Contact forces on a line: energy bounds for AABBC with masses 1 : 3 : 6

Particles on a continuous line, at zero total momentum, have H = Σpᵢ²/2mᵢ − Σgᵢⱼ δ(xᵢ − xⱼ), with ħ = 1, masses m_A = 1, m_B = 3 and m_C = 6, and couplings g_AA = 0, g_AB = 4, g_AC = 1, g_BB = 2 and g_BC = 4. Like particles are bosons. Bound the bottom E of the spectrum of AABBC, and test its stability.

Bounds given as decimals are rounded outwards (lower ones down, upper ones up), and decimal values of ε down. Percentages come from the printed numbers.

Pairs. If the kinetic energy is shared out as Σaᵢⱼpᵢⱼ², with pᵢⱼ conjugate to xᵢ − xⱼ, each attractive pair contributes at least −g²/4a. With μ the reduced mass, the naive a = 1/(8μ) drops the pairs' overall motion, and Hall and Post's a = (mᵢ + mⱼ)/(2μΣm) does not. Their optimized version also mixes spectators' momenta into each pᵢⱼ (particles are numbered alphabetically). Percentages are gaps to the best upper bound, relative to its size.
The attractive pairs AB, AC, BB and BC get a = (1/6, 7/48, 1/12, 1/16) and E ≥ 4 × (−24) + 2 × (−12/7) − 12 + 2 × (−64) = −1676/7 (154%), or a = (4/21, 7/24, 1/7, 9/56) and E ≥ 4 × (−21) + 2 × (−6/7) − 7 + 2 × (−224/9) = −8977/63 (51%). With p₁₃ = (p₁ − p₃)/2 − (49/148)p₂ − (125/444)p₄ − (143/444)p₅, p₁₅ = (p₁ − p₅)/2 − (155/428)p₂ − (151/428)(p₃ + p₄), p₃₄ = (p₃ − p₄)/2 and p₃₅ = (p₃ − p₅)/2 − (4/71)(p₁ + p₂) − (13/71)p₄, the shares can be a = (0.31969, 0.078173, 0.10306, 0.18134), rounded down, and E ≥ −110.27 (17%).

Orderings. Cut space into the orderings of the particles, and split each contact's g into shares y and y′ for the two orderings that meet there. In one ordering, give the particles numbers u that step up by y from left to right. Completing the squares |∂ᵢΨ + 2mᵢuᵢΨ|², with Σmu shifted to 0, absorbs those shares and leaves the energy ε = −2[Σmu² − (Σmu)²/Σm], so E ≥ min ε. One choice is y = g/2. Another is Barta's, 2mᵢuᵢ = −∂ᵢ ln ψ for ψ = exp(−Σκᵢⱼ|xᵢ − xⱼ|) with κ = μg, and then ε is ψ's local energy. Mirror images are counted together.
Here κ = 0 (AA), 3 (AB), 6/7 (AC), 3 (BB) and 8 (BC).
ordering | ε for y = g/2 | 2mu from ψ | its ε
AABBC | −621/7 | −48/7, −48/7, −5, 1, 124/7 | −77.51
AABCB | −720/7 | −48/7, −48/7, −5, 12/7, 17 | −99.60
AACBB | −51 | −48/7, −48/7, −100/7, 11, 17 | −132.37
ABABC | −1504/7 | −48/7, −11, −6/7, 1, 124/7 | −70.37
ABACB | −2701/28 | −48/7, −11, −6/7, 12/7, 17 | −92.46
ABBAC | −628/7 | −48/7, −11, −5, 36/7, 124/7 | −87.22
ABBCA | −2077/28 | −48/7, −11, −5, 16, 48/7 | −92.69
ABCAB | −654/7 | −48/7, −11, 0, 6/7, 17 | −92.22
ABCBA | −112 | −48/7, −11, 0, 11, 48/7 | −87.36
ACABB | −460/7 | −48/7, −16, −36/7, 11, 17 | −126.41
ACBAB | −4605/28 | −48/7, −16, 5, 6/7, 17 | −97.55
BAABC | −1104/7 | −17, −6/7, −6/7, 1, 124/7 | −75.22
BAACB | −1725/28 | −17, −6/7, −6/7, 12/7, 17 | −97.32
BABAC | −1300/7 | −17, −6/7, −5, 36/7, 124/7 | −92.08
BACAB | −76 | −17, −6/7, 0, 6/7, 17 | −97.07
BBAAC | −423/7 | −17, −11, 36/7, 36/7, 124/7 | −120.94
Halving is limited by ABABC, where u = (0, 2, 4, 6, 8) and E ≥ −2[520 − 76²/14] = −1504/7 (128%). Barta's choice is limited by AACBB, and gives E ≥ −132.37 (40%).

Best shares. Maximizing min ε, with y + y′ ≥ g at each contact, is a convex problem, whose solution is rounded here. The last column compares its multipliers with the orderings' probabilities in the best one-term trial state, each rounded so that they add up to 1.
ordering | y | ε | probability
AABBC | 0, 2.561, 1, 1.785 | −94.91 | 0.078 / 0.089
AABCB | 0, 2.18, 1.541, 2.215 | −94.88 | 0.105 / 0.099
AACBB | 0, 1.91, 2.459, 1 | −94.93 | 0.090 / 0.076
ABABC | 1.843, 1.439, 0.772, 1.631 | −94.92 | 0.055 / 0.064
ABACB | 1.585, 1.82, 0.513, 2.369 | −94.89 | 0.072 / 0.071
ABBAC | 2.057, 1, 3.228, −0.845 | −94.89 | 0.051 / 0.056
ABBCA | 2.081, 1, 2.133, 1.845 | −94.89 | 0.148 / 0.153
ABCAB | 1.504, 2.05, 0.487, 2.224 | −94.89 | 0.080 / 0.079
ABCBA | 1.776, 1.867, 1.867, 1.776 | −94.92 | 0.092 / 0.098
ACABB | 1.635, −0.91, 3.643, 1 | −94.86 | 0.052 / 0.043
ACBAB | 1.766, 1.95, 0.357, 1.919 | −94.91 | 0.066 / 0.062
BAABC | 2.157, 0, 1.09, 1.527 | −94.91 | 0.024 / 0.026
BAACB | 2.415, 0, 0.689, 2.473 | −94.88 | 0.030 / 0.029
BABAC | 1.943, 0.387, 2.91, −0.766 | −94.90 | 0.022 / 0.023
BACAB | 2.496, 0.311, 0.311, 2.496 | −94.94 | 0.017 / 0.016
BBAAC | 1, 3.613, 0, −0.635 | −94.91 | 0.018 / 0.016
So E ≥ −94.94, and with six decimals in y, E ≥ −94.90 (0.56%, 0.1 s).

Upper bounds. The state exp(−Σ c × gap between neighbours) is continuous if each rate c depends only on the two groups that the gap separates, and an ordering then has weight Π1/c, as does its mirror image.
Barta's ψ has c = 48/7 (A|ABBC), 17 (B|AABC), 124/7 (C|AABB), 96/7 (AA|BBC), 125/7 (AB|ABC), 160/7 (AC|ABB), 28 (BB|AAC) and 131/7 (BC|AAB), and the weighted mean of its unrounded ε gives E ≤ −93.75. Rates (6.9, 17, 19, 13, 18, 23, 26, 20) give −93.97, and a sum of six such terms gives −94.37 (12 s).

Result. The same method bounds the fragments, whose energies are the break-up thresholds. For the whole cluster, −94.90 ≤ E ≤ −94.37. The thresholds obey E(ABBC) ≥ −68.86, E(BBC) + E(AA) ≥ −43.47, E(AABB) ≥ −39.32 and E(AABC) ≥ −35.07, and the rest are no lower than the last, so AABBC is stable by at least 25.